14 + 8 unequal charges on the sphere S³ with the Riesz repulsion 1/r²

22 classical particles lie on the unit sphere in ℝ⁴: 14 of kind A with charge q = 1 and 8 of kind B with charge q = 4. A pair at chord distance r has the energy qq′ times 1/r². Enclose the lowest total energy E₀.

Bounds are rounded outwards (lower ones down, upper ones up). Unless stated otherwise, gaps come from the printed bounds, and shares of the gap are rounded so that they add up.

With t = x·y = 1 − r²/2, two unit charges have f(t) = 1/(2 − 2t). The zonal polynomials of S³ are P₁ = t, P₂ = (4t² − 1)/3, P₃ = 2t³ − t, P₄ = (16t⁴ − 12t² + 1)/5, … By the addition theorem, Σ_ij z_i z_j P_k(t_ij) ≥ 0 for any weights z.

First take z = q. Then any h = Σ c_k P_k ≤ f with c₁, c₂, … ≥ 0 gives E₀ ≥ [2116c₀ − 142h(1)]/2, as Σq = 46 and Σq² = 142. That is the Delsarte–Yudin problem for M = 1058/71 ≈ 14.901 equal particles. If their low multipoles vanished, a particle's partners would have Σ t^j = M⟨t^j⟩ − 1, with the uniform average ⟨t^j⟩, that is −1, 2.7254, −1, 0.8627, −1, … The best h of degree m touches f at the nodes t of their Gauss or Radau rule, with weights w, and proves 71 Σ w f. The table uses the unrounded t and w.
m | t (w) | f(t) | lower bound
1 | −0.072 (13.9) | 0.4664 | 460.3
2 | −1 (2.52), 0.134 (11.38) | 0.2500, 0.5772 | 511.1
3 | −0.596 (5.71), 0.293 (8.2) | 0.3134, 0.7068 | 538.2
4 | −1 (0.28), −0.550 (5.69), 0.303 (7.93) | 0.2500, 0.3227, 0.7177 | 539.4

A single h touches f at the same t for all pairs, whatever their charges. Instead give pairs of the kinds a and b their own h_ab = c_ab + Σ G_k[a, b] P_k ≤ f. If the matrices G_k are positive semidefinite, each multipole term T_k = ½ Σ_ij q_i q_j G_k[a_i, a_j] P_k(t_ij) is nonnegative, and E is a constant plus Σ_pairs qq′(f − h_ab) + Σ T_k. A certificate of degree 4, checked in interval arithmetic, is
h_AA = 0.7077 + 0.99 P₁ + 0.9 P₂ + 0.662 P₃ + 0.292 P₄
h_AB = 0.6793 + 0.823 P₁ + 0.626 P₂ + 0.335 P₃ + 0.092 P₄
h_BB = 0.6377 + 0.685 P₁ + 0.436 P₂ + 0.17 P₃ + 0.029 P₄
The G_k pass an exact positivity test, with determinants 0.00082, 0.00052, 0.00032, 4.0×10⁻⁶. The constant is qq′c_ab for each pair, less ½q² Σ_k G_k[a, a] for each particle:
E₀ ≥ 91 × 0.7077 + 448 × 0.6793 + 448 × 0.6377 − 7 × 2.844 − 64 × 1.32 = 550.0287.

Semidefinite programs give the best certificates. The middle columns are the dual optimum's nearest shell with at least 0.05 partners, as t (partners), and are uncertified.
degree | A around A | A around B | B around B | lower bound | seconds
1 | 0.021 (13) | −0.046 (14) | −0.117 (7) | 461.2 | 0.05
2 | 0.278 (11.38) | 0.175 (10.83) | 0.057 (6.02) | 513.4 | 0.07
4 | 0.606 (5.04) | 0.389 (7.3) | 0.152 (4.8) | 550.22 | 0.1
5 | 0.627 (3.59) | 0.411 (7.67) | 0.143 (4.51) | 551.92 | 0.1
6 | 0.621 (3.5) | 0.423 (7.38) | 0.165 (4.18) | 552.88 | 0.2
10 | 0.618 (3.03) | 0.423 (7.79) | 0.176 (3.77) | 553.04 | 0.4
18 | 0.618 (3.03) | 0.423 (7.79) | 0.176 (3.77) | 553.04 | 0.6

The best of 800 numerical descents has its nearest pairs in these ranges (up to four in a row).
pairs | t (partners) | energy of all such pairs
A around A | 0.7 (0.43), 0.64 to 0.55 (3), 0.47 (0.43), 0.37 (0.43) | 62.07
A around B | 0.5 to 0.39 (6.13), 0.29 to 0.26 (0.5), −0.19 to −0.34 (2.38), −0.45 to −0.48 (3) | 271.39
B around B | 0.21 to 0.19 (3), 0.05 to 0.03 (1.5), −0.39 (1.5), −0.86 (0.75) | 221.22
So 553.04 ≤ E₀ ≤ 554.68. Relative to the correlation energy (the 432.3 saved over random positions), the gap is 3.5% with a single h of degree 4, and with matrices 22% at degree 1, 9.5% at 2, 1.0% at 4, 0.64% at 5, 0.42% at 6, 0.38% at 10 and 0.38% at 18.

From unrounded values, the last gap comes from f − h on AB pairs (25%), T₇ (15%), T₆ (13%), f − h on AA pairs (12%) and other terms, each no larger (35% in all). In the degree-18 certificate, the top eigenvectors of G₁, G₂, …, times the charges, weight a B 3.19, 2.57, 1.8, 0.91, −0.11, −1.23, −3.03 times as much as an A, against the charge ratio 4.